Spin conditions in density-matrix bounds: H₂SiPH₂ with P–H at 1.7 Å, (7e, 6o)

The model geometry is Cs, with these bond lengths in Å: Si–P 2.26; Si–H1, Si–H2 1.50; P–H3, P–H4 1.42. Angles: H1–Si–P 108°, H3–P–Si 96°. Dihedrals: H1–Si–P–H3 169°, H2–Si–P–H3 −74°. From there P–H3 and P–H4 are set to 1.7 Å, the pieces moving rigidly. H is the Coulomb Hamiltonian of 7 electrons in the 6 natural orbitals of a ²A′ CASSCF/cc-pVDZ solution, with 13 inner orbitals (10 a′, 3 a″) kept full. This finite model is defined by its integrals in double precision, and its lower bounds say nothing about the continuum.

Orbitals (Cs labels; main atomic weights):
1 (a′): on P; P 3s 75%, P 3p 14%
2 (a′): σ(P–H); P 3p 52%, H3/H4 1s 44%
3 (a″): σ(P–H); H3/H4 1s 53%, P 3p 46%
4 (a′): on Si; Si 3p 73%, Si 3s 17%
5 (a″): σ*(P–H); P 3p 52%, H3/H4 1s 47%
6 (a′): σ*(P–H); H3/H4 1s 51%, P 3p 38%

The determinant Φ with occupations |222100⟩ and unpaired spins up lies at −631.9106 hartree. E is H's lowest doublet eigenvalue, in millihartree (mEh) from there, and −E will be called the correlation energy. How much does each way of imposing the spin tighten the lower bound, and can the bounds order the doublet and the quartet of this H?

Energy bounds are rounded outwards (lower ones down, upper ones up). The gaps and percentages that follow come from the printed numbers.

⟨H⟩ is linear in the one- and two-electron density matrices (the moments), so its minimum under conditions that every state obeys is a lower bound, here certified in interval arithmetic. The minimizing moments are called the optimum. With annihilators a, occupations n = a†a and their total N, ⟨B†B⟩ ≥ 0 for any linear combination B of monomials aa (D), a†a† (Q) or a†a (G). For aaa (T1) or a†aa (T2), the three-electron terms cancel in ⟨B†B + BB†⟩ ≥ 0. T2′ is ⟨B†B + CC†⟩ ≥ 0, where C is of type a†aa and B adds single annihilators to it.

Full CI (108 ²A′ functions) gives a state Ψ with the leading weights |222100⟩ 0.949, |211111⟩ 0.022, |220120⟩ 0.0098, |202102⟩ 0.0072, |220102⟩ 0.0050, |202120⟩ 0.0035 and occupations 1.997, 1.954, 1.946, 1.000, 0.053, 0.049. Ψ proves E ≤ −47.305 and is numerically exact, so a lower bound's gap to that is its own slack. The lowest quartet (⁴A′, led by |221110⟩ 0.570, |212101⟩ 0.389) is at most 229.118 and the lowest sextet (⁶A′, led by |211111⟩ 0.932, |121111⟩ 0.063) is at most 497.3.

With only ⟨X(N − 7)⟩ = 0, for X = 1 or a†a, every spin is admitted. ⟨X(S_z − 1/2)⟩ = 0 admits every S ≥ 1/2. ⟨S²⟩ = 3/4 can also be put on spin-averaged moments. One can also fix ⟨S²⟩ together with any S_z of the doublet. In the top component, S_z = 1/2, which is Ψ's and has 4 ↑ and 3 ↓ electrons, ⟨S₋S₊⟩ = 3/4 − 1/2×3/2 = 0, so ⟨XS₊⟩ = 0 as well.

Lower bounds on E, with gaps over the correlation energy:
imposed | moments | DQG | DQG+T1 | DQG+T1+T2′ | seconds | ⟨S²⟩ at DQG
no spin | 204 | −50.40 (6.5%) | −48.372 (2.3%) | −47.341 (0.076%) | 0.04/0.08/0.4 | 0.72
S², averaged | 204 | −50.38 (6.5%) | −48.306 (2.1%) | −47.340 (0.074%) | 0.04/0.08/0.4 | 0.75
S_z = 1/2 alone | 500 | −49.31 (4.2%) | −47.790 (1.0%) | −47.315 (0.021%) | 0.1/0.3/1.9 | 0.75
S², S_z = 1/2, S₊ | 500 | −49.262 (4.1%) | −47.777 (1.0%) | −47.315 (0.021%) | 0.2/0.3/1.9 | 0.75

The top component closes 36% of the averaged DQG gap.

Even in the top component, the DQG optimum violates T1, for example on orbitals 2, 3 [σ(P–H)] and 6 [σ*(P–H)]. Take B₁ = a₆↑a₃↓a₃↑ and B₂ = a₆↑a₂↓a₂↑ (braces are anticommutators).
rounded mean of | Ψ | DQG
{B₁†, B₁} = n₃↑n₃↓n₆↑ + (1−n₃↑)(1−n₃↓)(1−n₆↑) = 1 − n₃↑ − n₃↓ − n₆↑ + n₃↑n₃↓ + n₃↑n₆↑ + n₃↓n₆↑ | 0.0177 | 0.0200
{B₂†, B₂} = n₂↑n₂↓n₆↑ + (1−n₂↑)(1−n₂↓)(1−n₆↑) | 0.0091 | 0.0038
{B₁†, B₂} = [n₆↑ + (1−n₆↑)]a†₃↑a†₃↓a₂↓a₂↑ = a†₃↑a†₃↓a₂↓a₂↑ | 0.0120 | 0.0119
In the last column the cross term's size exceeds the Cauchy–Schwarz limit √(0.0200×0.0038) = 0.0087. For B = B₁ − 2B₂, ⟨B†B + BB†⟩ = 0.0200 + 4×0.0038 − 4×0.0119 = −0.0124, against 0.0061 in Ψ. Alone, this 2×2 block gives E ≥ −49.193, closing 3.5% of the gap.

There too, the DQG optimum violates T2, for example on orbitals 2 [σ(P–H)] and 5, 6 [σ*(P–H)]. Take B₁ = a†₆↓a₅↑a₂↑ and B₂ = a†₅↓a₆↑a₂↑.
rounded mean of | Ψ | DQG
{B₁†, B₁} = n₂↑n₅↑(1−n₆↓) + (1−n₂↑)(1−n₅↑)n₆↓ = n₆↓ + n₂↑n₅↑ − n₂↑n₆↓ − n₅↑n₆↓ | 0.0186 | 0.0218
{B₂†, B₂} = n₂↑(1−n₅↓)n₆↑ + (1−n₂↑)n₅↓(1−n₆↑) | 0.0094 | 0.0040
{B₁†, B₂} = −[n₂↑ + (1−n₂↑)]a†₅↑a†₅↓a₆↓a₆↑ = −a†₅↑a†₅↓a₆↓a₆↑ | −0.0123 | −0.0124
In the last column the cross term's size exceeds the Cauchy–Schwarz limit √(0.0218×0.0040) = 0.0093. For B = B₁ + 2B₂, ⟨B†B + BB†⟩ = 0.0218 + 4×0.0040 − 4×0.0124 = −0.0118, against 0.0070 in Ψ. Alone, this 2×2 block gives E ≥ −49.190, closing 3.7% of the gap.

With averaged moments, the DQG optimum violates T1, for example on orbitals 2, 3 [σ(P–H)] and 6 [σ*(P–H)]. Take B₁ = a₆↑a₃↓a₃↑ and B₂ = a₆↑a₂↓a₂↑.
rounded mean of | averaged Ψ | DQG
{B₁†, B₁} = n₃↑n₃↓n₆↑ + (1−n₃↑)(1−n₃↓)(1−n₆↑) = 1 − n₃↑ − n₃↓ − n₆↑ + n₃↑n₃↓ + n₃↑n₆↑ + n₃↓n₆↑ | 0.0178 | 0.0183
{B₂†, B₂} = n₂↑n₂↓n₆↑ + (1−n₂↑)(1−n₂↓)(1−n₆↑) | 0.0091 | 0.0030
{B₁†, B₂} = [n₆↑ + (1−n₆↑)]a†₃↑a†₃↓a₂↓a₂↑ = a†₃↑a†₃↓a₂↓a₂↑ | 0.0120 | 0.0114
In the last column the cross term's size exceeds the Cauchy–Schwarz limit √(0.0183×0.0030) = 0.0074. For B = B₁ − 2B₂, ⟨B†B + BB†⟩ = 0.0183 + 4×0.0030 − 4×0.0114 = −0.0153, against 0.0062 in the averaged Ψ.

The quartet is bounded with averaged moments and ⟨S²⟩ = 15/4. With the top component's bounds and the two trial energies, that encloses its height above the doublet.
conditions | quartet ≥ | at least | at most
DQG | 140.6 | 140.6 − (−47.305) = 187.905 | 229.118 − (−49.262) = 278.380
DQG+T1 | 154.6 | 154.6 − (−47.305) = 201.905 | 229.118 − (−47.777) = 276.895
DQG+T1+T2′ | 156.2 | 156.2 − (−47.305) = 203.505 | 229.118 − (−47.315) = 276.433
DQG proves that the doublet is the lower of the two in these orbitals, and the last rung pins the splitting to a width of 72.928, or 26% of the trial energies' difference.